Ising model on the body-centred tetragonal lattice, with J₁, J₂, J₃, J₄, J₆ and J₆′

The infinite body-centred tetragonal lattice consists of the integer points (x, y, z) with all three coordinates even or all odd, with metric R² = x² + y² + 3z². Each site has a spin σ = ±1, and H = Σ J σᵢσⱼ, counting each pair once, with couplings labelled by symmetry class.

class | R² | example | pairs per site
1 | 4 | (0,0,0) to (2,0,0) | 2
2 | 5 | (0,0,0) to (1,1,1) | 4
3 | 8 | (0,0,0) to (2,2,0) | 2
4 | 12 | (0,0,0) to (0,0,2) | 1
6 | 16 | (0,0,0) to (2,0,2), Δz = ±2 | 4
6′ | 16 | (0,0,0) to (4,0,0), Δz = 0 | 2

Bound the ground-state energy per site, E₀, for (J₁, J₂, J₃, J₄, J₆, J₆′) = (−10, 4, 2, 9, 2, 6), (5, −1, 2, 4, −3, 5), (20, −12, 11, 1, 1, 4), (4, 2, −1, −1, −1, −4) and (−6, −5, 2, 6, 3, 5).

With spatial averages C = ⟨σᵢσⱼ⟩, the energy per site is E = 2J₁C₁ + 4J₂C₂ + 2J₃C₃ + J₄C₄ + 4J₆C₆ + 2J₆′C₆′. An inequality that holds in every state of a small cluster can be averaged over all the cluster's symmetry images. That makes it a linear constraint on these moments in any configuration, periodic or not. Below, a, b, c, … are the values on a cluster's sites, in order, and brackets give the classes of their pairs. Each step adds a constraint that the last optimum violates, and minimizes E again. The steps were picked from a wider search, with the final certificate known.

For (−10, 4, 2, 9, 2, 6), E = −20C₁ + 16C₂ + 4C₃ + 9C₄ + 8C₆ + 12C₆′. Term by term, E ≥ −69 at the moments (C₁, C₂, C₃, C₄, C₆, C₆′) = (1, −1, −1, −1, −1, −1).
On the straight row a (−2,0,0), b (0,0,0), c (2,0,0) [ab, bc in class 1; ac in 6′], ⟨(a−b+c)²⟩ = 3 − 4C₁ + 2C₆′ ≥ 1, as the sum is odd, so L₁ = 1 − 2C₁ + C₆′ ≥ 0. It was −2 at the last optimum; now linear programming gives E ≥ −49 at (0, −1, −1, −1, −1, −1).
On the triangle a (0,0,0), b (1,1,1), c (0,0,2) [ab, bc in 2; ac in 4], (a+b+c)² ≥ 1 gives L₂ = 1 + 2C₂ + C₄ ≥ 0. It was −2; now E ≥ −33 at (0, 0, −1, −1, −1, −1).
On (−2,0,0), (2,0,0), (0,0,2) [ac, bc in 6; ab in 6′], (a+b+c)² ≥ 1 gives L₃ = 1 + 2C₆ + C₆′ ≥ 0. It was −2; now E ≥ −29 at (1, 0, −1, −1, −1, 1).
On (0,0,0), (2,0,0), (0,2,0) [ab, ac in 1; bc in 3], (b+c−a)² ≥ 1 gives L₄ = 1 − 2C₁ + C₃ ≥ 0. It was −2; now E ≥ −25 at (0, 0, −1, −1, 0, −1).
On (−2,0,0), (2,0,0), (0,2,0) [ac, bc in 3; ab in 6′], (a+b+c)² ≥ 1 gives L₅ = 1 + 2C₃ + C₆′ ≥ 0. It was −2; now E ≥ −71/3 at (1/3, 0, −1/3, −1, −1/3, −1/3).
On a (0,−2,0), b (−2,0,0), c (2,0,0), d (0,2,0), e (0,0,2) [ab, ac, bd, cd in 3; ae, be, ce, de in 6; ad, bc in 6′], ⟨(a+b+c+d+e)²⟩ = 5 + 8C₃ + 8C₆ + 4C₆′ ≥ 1, so L₆ = 1 + 2C₃ + 2C₆ + C₆′ ≥ 0. It was −2/3; now E ≥ −23 at (1/2, 0, 0, −1, −1/2, 0).
The certificate is E + 23 = 8L₁ + 8L₂ + 3L₃ + 2L₄ + L₆ + (1 + C₄), in which no term is negative. From above, a search of periodic cells suggests σ = −1 only where y + 2z ≡ 0, 1, 2, 3 mod 8 (8-site cell). Per cell 4 of 16, 16 of 32, 8 of 16, 8 of 8, 24 of 32 and 8 of 16 pairs are antiparallel, which matches the optimum, so E₀ = −23.
Relative to the ordering energy (a uniformly random configuration’s energy minus this one’s), 23, the gap went 200%, 113%, 43%, 26%, 8.7%, 2.9%, 0, and dropping one constraint reopens it to 61% (L₁), 70% (L₂), 8.7% (L₃), 8.7% (L₄) or 2.9% (L₆). For general couplings the multipliers are 2J₆′ − 2J₆ on L₁, 2J₂ on L₂, (6J₆ − J₁ − 2J₃ − 2J₆′)/2 on L₃, 2J₆ − J₁ − 2J₆′ on L₄, (J₁ + 2J₃ − 2J₆ + 2J₆′)/2 on L₆ and J₄ − 2J₂ on (1 + C₄). Varying J₆′ alone, the proof holds for 5 ≤ J₆′ ≤ 7. Below 5 the structure is beaten by σ = −1 only where z ≡ 0, 1 mod 4 (4-site cell), with moments (1, 0, 1, −1, −1, 1). Above 7 it is beaten by σ = −1 only where x + y − 2z ≡ 0, 2 mod 8 (4-site cell), with moments (0, 0, 0, −1, 0, −1).

For (5, −1, 2, 4, −3, 5), E = 10C₁ − 4C₂ + 4C₃ + 4C₄ − 12C₆ + 10C₆′. With L₁ to L₆, E ≥ −40 at (−1, 1, 0, −1, 1, −1).
On the sites of L₃, (a+b−c)² ≥ 1 gives L₇ = 1 − 2C₆ + C₆′ ≥ 0. It was −2; now E ≥ −28 at (−1, 1, 0, −1, 0, −1).
On the sites of L₁, (a+b+c)² ≥ 1 gives L₈ = 1 + 2C₁ + C₆′ ≥ 0. It was −2; now E ≥ −24 at (−1, 1, −1, −1, 1, 1).
On the sites of L₂, (a−b+c)² ≥ 1 gives L₉ = 1 − 2C₂ + C₄ ≥ 0. It was −2; now E ≥ −20 at (−1, 0, −1, −1, 1, 1).
On the sites of L₄, (a+b+c)² ≥ 1 gives L₁₀ = 1 + 2C₁ + C₃ ≥ 0. It was −2; now E ≥ −16 at (−1/3, 0, −1/3, −1, 1/3, −1/3).
On the sites of L₆, ⟨(a+b+c+d−e)²⟩ = 5 + 8C₃ − 8C₆ + 4C₆′ ≥ 1, so L₁₁ = 1 + 2C₃ − 2C₆ + C₆′ ≥ 0. It was −2/3; now E ≥ −15 at (−1/2, 0, 0, −1, 1/2, 0).
The certificate is E + 15 = (9/2)L₇ + 4L₈ + 2L₉ + L₁₀ + (3/2)L₁₁ + 2(1 + C₄). Take σ = −1 only where 2x + y + 2z ≡ 0, 1, 2, 3 mod 8 (8-site cell). Per cell 12 of 16, 16 of 32, 8 of 16, 8 of 8, 8 of 32 and 8 of 16 pairs are antiparallel, which matches the optimum, so E₀ = −15.
Relative to the ordering energy, 15, the gap went 167%, 87%, 60%, 33%, 6.7%, 0, and dropping one constraint reopens it to 47% (L₇), 33% (L₈), 27% (L₉), 6.7% (L₁₀) or 6.7% (L₁₁). For general couplings the multipliers are (J₁ − 2J₃ − 6J₆ − 2J₆′)/2 on L₇, 2J₆ + 2J₆′ on L₈, −2J₂ on L₉, J₁ − 2J₆ − 2J₆′ on L₁₀, (2J₃ + 2J₆ + 2J₆′ − J₁)/2 on L₁₁ and 2J₂ + J₄ on (1 + C₄). Varying J₄ alone, the proof holds for J₄ ≥ 2.

For (20, −12, 11, 1, 1, 4), E = 40C₁ − 48C₂ + 22C₃ + C₄ + 4C₆ + 8C₆′. With L₁ to L₁₁, E ≥ −211/3 at (−1/3, 1, −1/3, 1, 0, −1/3).
On (0,0,0), (2,0,0), (1,1,1) [ab in 1; ac, bc in 2], (a+b−c)² ≥ 1 gives L₁₂ = 1 + C₁ − 2C₂ ≥ 0. It was −4/3; now E ≥ −119/3 at (−1/3, 1/3, −1/3, −1/3, 0, −1/3).
On a (0,0,0), b (2,0,0), c (0,2,0), d (2,2,0), e (1,1,1) [ab, ac, bd, cd in 1; ae, be, ce, de in 2; ad, bc in 3], ⟨(a+b+c+d−e)²⟩ = 5 + 8C₁ − 8C₂ + 4C₃ ≥ 1, so L₁₃ = 1 + 2C₁ − 2C₂ + C₃ ≥ 0. It was −2/3; now E ≥ −32 at (0, 1/2, 0, 0, 0, −1).
On a (0,0,0), b (2,0,0), c (1,−1,1), d (1,1,1), e (0,0,2) [ab, cd in 1; ac, ad, bc, bd, ce, de in 2; ae in 4; be in 6], ⟨(a+b−c−d+e)²⟩ = 5 + 4C₁ − 12C₂ + 2C₄ + 2C₆ ≥ 1, so L₁₄ = 2 + 2C₁ − 6C₂ + C₄ + C₆ ≥ 0. It was −1; now E ≥ −31 at (0, 1/2, 0, 1, 0, −1).
The certificate is E + 31 = 2L₁ + (3/2)L₃ + (1/2)L₅ + 21L₁₃ + L₁₄ + 4(1 + C₆′). Take σ = −1 only where x − y ≡ 0, 2 mod 8 (4-site cell). Per cell 4 of 8, 4 of 16, 4 of 8, 0 of 4, 8 of 16 and 8 of 8 pairs are antiparallel, which matches the optimum, so E₀ = −31.
Relative to the ordering energy, 31, the gap went 127%, 28%, 3.2%, 0, and dropping one constraint reopens it to 25% (L₁₃) or 3.2% (L₁₄). Dropping just L₁, L₃ or L₅ costs nothing. As C₁ = −(1/2)L₁ + (1/2)(1 + C₆′), any configuration within ε of E₀ has −(1/4)ε ≤ C₁ ≤ (1/8)ε.

For (4, 2, −1, −1, −1, −4), E = 8C₁ + 8C₂ − 2C₃ − C₄ − 4C₆ − 8C₆′. With L₁ to L₁₄, E ≥ −31 at (−1, −1, 1, 1, 1, 1).
On the sites of L₁₂, (a+b+c)² ≥ 1 gives L₁₅ = 1 + C₁ + 2C₂ ≥ 0. It was −2; now E ≥ −23 at (−1, 0, 1, 1, 1, 1).
On (0,0,0), (2,0,0), (0,0,2) [ab in 1; ac in 4; bc in 6], (a+b−c)² ≥ 1 gives L₁₆ = 1 + C₁ − C₄ − C₆ ≥ 0. It was −2; now E ≥ −21 at (−1, 0, 1, −1, 1, 1).
The certificate is E + 21 = 4L₁₅ + L₁₆ + 3(1 + C₁) + 2(1 − C₃) + 3(1 − C₆) + 8(1 − C₆′). Take σ = −1 only where x + y + z ≡ 0, 1 mod 4 (4-site cell). Per cell 8 of 8, 8 of 16, 0 of 8, 4 of 4, 0 of 16 and 0 of 8 pairs are antiparallel, which matches the optimum, so E₀ = −21.
Relative to the ordering energy, 21, the gap went 48%, 9.5%, 0, and dropping one constraint reopens it to 9.5% (L₁₅) or 9.5% (L₁₆). The simpler choice of σ = −1 only where x − y ≡ 0 mod 4 (2-site cell) has moments (−1, 0, 1, 1, −1, 1), so the certificate's nonzero term is 1 − C₆ = 2, and it lies 3·2 = 6 above the lower bound.

For (−6, −5, 2, 6, 3, 5), E = −12C₁ − 20C₂ + 4C₃ + 6C₄ + 12C₆ + 10C₆′. With L₁ to L₁₆, E ≥ −21 at (1/2, 3/8, 0, −1/4, −1/2, 0).
On (0,0,0), (1,1,1), (2,0,2) [ab, bc in 2; ac in 6], (a−b+c)² ≥ 1 gives L₁₇ = 1 − 2C₂ + C₆ ≥ 0. It was −1/4; now E ≥ −20 at (1/2, 1/4, 0, −1/2, −1/2, 0).
On a (0,0,0), b (2,2,0), c (1,1,1), d (2,0,2), e (0,2,2) [ac, bc, cd, ce in 2; ab, de in 3; ad, ae, bd, be in 6], ⟨(a+b−c+d+e)²⟩ = 5 − 8C₂ + 4C₃ + 8C₆ ≥ 1, so L₁₈ = 1 − 2C₂ + C₃ + 2C₆ ≥ 0. It was −1/2; now E ≥ −96/5 at (1/5, 3/10, 0, −2/5, −1/5, −3/5).
On a (1,1,−1), b (0,0,0), c (2,0,0), d (0,2,0), e (2,2,0), f (1,1,1), g (0,0,2), k (2,0,2), l (0,2,2), m (2,2,2), add these lines, whose means follow the arrows:
  bc + bd + ce + de → 4C₁
  −(ab + ac + ad + ae) − 2(fg + fk + fl + fm) − 3(bf + cf + df + ef) → −24C₂
  be + cd + gm + kl → 4C₃
  2af + bg + ck + dl + em → 6C₄
  bk + bl + cg + cm + dg + dm + ek + el → 8C₆
Over 2¹⁰ states the least sum is −10, so L₁₉ = 5 + 2C₁ − 12C₂ + 2C₃ + 3C₄ + 4C₆ ≥ 0. It was −1/5; now E ≥ −19 at (1/4, 1/4, 0, −1/2, −1/4, −1/2).
The certificate is E + 19 = 7L₁ + (5/2)L₃ + (1/2)L₆ + 3L₉ + L₁₈ + L₁₉. Take σ = −1 only where 2x + y − 3z ≡ 0, 2, 4, 6 mod 16 (8-site cell). Per cell 6 of 16, 12 of 32, 8 of 16, 6 of 8, 20 of 32 and 12 of 16 pairs are antiparallel, which matches the optimum, so E₀ = −19.
Relative to the ordering energy, 19, the gap went 11%, 5.3%, 1.1%, 0, and dropping one constraint reopens it to 47% (L₁), 26% (L₃), 1.1% (L₆), 3.2% (L₉), 1.8% (L₁₈) or 1.1% (L₁₉). As C₂ = 1/4 − (1/4)L₁ + (1/8)L₃ + (1/8)L₆ + (3/4)L₉ + (1/4)L₁₈ − (1/4)L₁₉, any configuration within ε of E₀ has 1/4 − (1/4)ε ≤ C₂ ≤ 1/4 + (1/4)ε.

The searches whose results were kept took 0.2 s, with candidate clusters and inequalities already listed.